Three pairs in 10 levels of a Dirac cone, with a separable coupling

A grain has 10 twofold levels at ε₁, …, ε₁₀ = 0, 0.8, 1.9, 5, 6.1, 6.9, 7.5, 8.1, 8.6, 9. With b_i† creating a pair in level i and n_i = b_i†b_i = 0 or 1, H = Σ 2ε_i n_i − Σ G_ij b_i†b_j, where G_ij = 3.2·ij/100. Bound the lowest energy E of 6 electrons that are all paired (120 states).

Bounds are rounded outwards (lower ones down, upper ones up). Gaps come from the printed numbers.

The best single filling of three levels gives E ≤ 5.4 − 0.448 = 4.952. Second-order perturbation theory lowers that by 0.96²/11.3 + 0.864²/11.1 + 0.768²/10.64 + 0.672²/9.92 + … (21 terms) ≈ 0.493, to 4.459, which the bounds below show to be over E. ⟨H⟩ is linear in the positive matrix P_ij = ⟨b_i†b_j⟩ of trace 3, and a single pair's energies are ≥ −0.28, 0.74, 2.55, 5.50, …, so E ≥ 3·(−0.28) = −0.84. Yang's cap of 3·8/10 = 12/5 on P's eigenvalues gives E ≥ (12/5)·(−0.28) + (3/5)·0.74 ≥ −0.23.

Projected BCS gives E ≤ 2.464 and diagonalization gives E ≤ 2.460, a gain of 2.492 on the single filling, and gaps are shares of that. Minimizing ⟨H⟩ under more and more conditions that every state obeys (⪰ 0 marks a Gram matrix) gives lower bounds:
(1) P ⪰ 0, ⟨n_i⟩ ≤ 1 and Σ⟨n_i⟩ = 3 (55 moments, 20 ms): E ≥ −0.117, gap 103%. This optimum has |P(1,2)| = 0.99, above √((1 − ⟨n₁⟩)(1 − ⟨n₂⟩)) = √((1 − 1.00)(1 − 0.98)), which (2) forbids.
(2) Holes, ⟨b_i b_j†⟩ ⪰ 0 (55 moments, 20 ms): E ≥ 1.158, gap 52%.
(3) Positive density matrices for all 45 sets of two levels (100 moments, 90 ms): E ≥ 1.158, no gain to these digits.
(4) ⟨n_i n_j⟩ ⪰ 0 and Σ_j ⟨n_i n_j⟩ = 3⟨n_i⟩ (100 moments, 0.1 s): E ≥ 2.420, gap 1.6%.
(5) The 20 matrices ⟨m b_i†b_j + (1 − m) b_j b_i†⟩ ⪰ 0, with m = n_k or 1 − n_k and i, j ≠ k (100 moments, 0.2 s): E ≥ 2.420, no gain to these digits.
(6) Both halves of (5) separately, with Σ_(k≠i,j) ⟨n_k b_i†b_j⟩ = 2 P_ij for i ≠ j (460 moments, 0.4 s): E ≥ 2.430, gap 1.2%.
At (5), dropping (2) gives 2.402, (3) gives 1.267 and (4) gives 1.616.

Some of the moments at some of these optima (uncertified), beside the trial states':
optimum | (1) | (2) | (4) | (6) | projected BCS | diagonalization
⟨n₁⟩ | 1.00 | 0.76 | 0.97 | 0.97 | 0.97 | 0.97
⟨n₂⟩ | 0.98 | 0.54 | 0.84 | 0.85 | 0.85 | 0.85
⟨n₃⟩ | 0.31 | 0.45 | 0.54 | 0.54 | 0.53 | 0.54
⟨n₄⟩ | 0.07 | 0.14 | 0.08 | 0.08 | 0.08 | 0.08
⟨n₅⟩ | 0.08 | 0.14 | 0.08 | 0.08 | 0.08 | 0.07
⟨n₆⟩ | 0.09 | 0.15 | 0.08 | 0.08 | 0.08 | 0.08
⟨n₇⟩ | 0.10 | 0.17 | 0.09 | 0.09 | 0.09 | 0.09
⟨n₁₀⟩ | 0.14 | 0.24 | 0.12 | 0.12 | 0.12 | 0.12
P(3,1) | 0.56 | 0.34 | 0.09 | 0.09 | 0.09 | 0.09
P(3,2) | 0.56 | 0.49 | 0.19 | 0.19 | 0.21 | 0.21
P(3,4) | 0.15 | 0.25 | 0.19 | 0.19 | 0.18 | 0.18
P(3,5) | 0.15 | 0.25 | 0.19 | 0.18 | 0.18 | 0.18
P(3,10) | 0.21 | 0.33 | 0.22 | 0.22 | 0.22 | 0.22
P's top eigenvalue | 3.00 | 2.57 | 1.52 | 1.52 | 1.50 | 1.50

So E is 2.430 to 2.460, with the lower bound from step (6), whose own certificate isn't printed. Other sectors are bounded by separate runs of step (6) and of the trial states. With levels 3 and 4 blocked by single electrons (energy 1.9 + 5) and two pairs in the rest, the total is 7.852 to 7.853. Breaking that pair changes the energy by 5.392 to 5.423, against 3.1 without interaction. With levels 2 and 4 blocked by single electrons (energy 0.8 + 5) and two pairs in the rest, the total is 7.856 to 7.857. Breaking that pair changes the energy by 5.396 to 5.427, against 4.2 without interaction.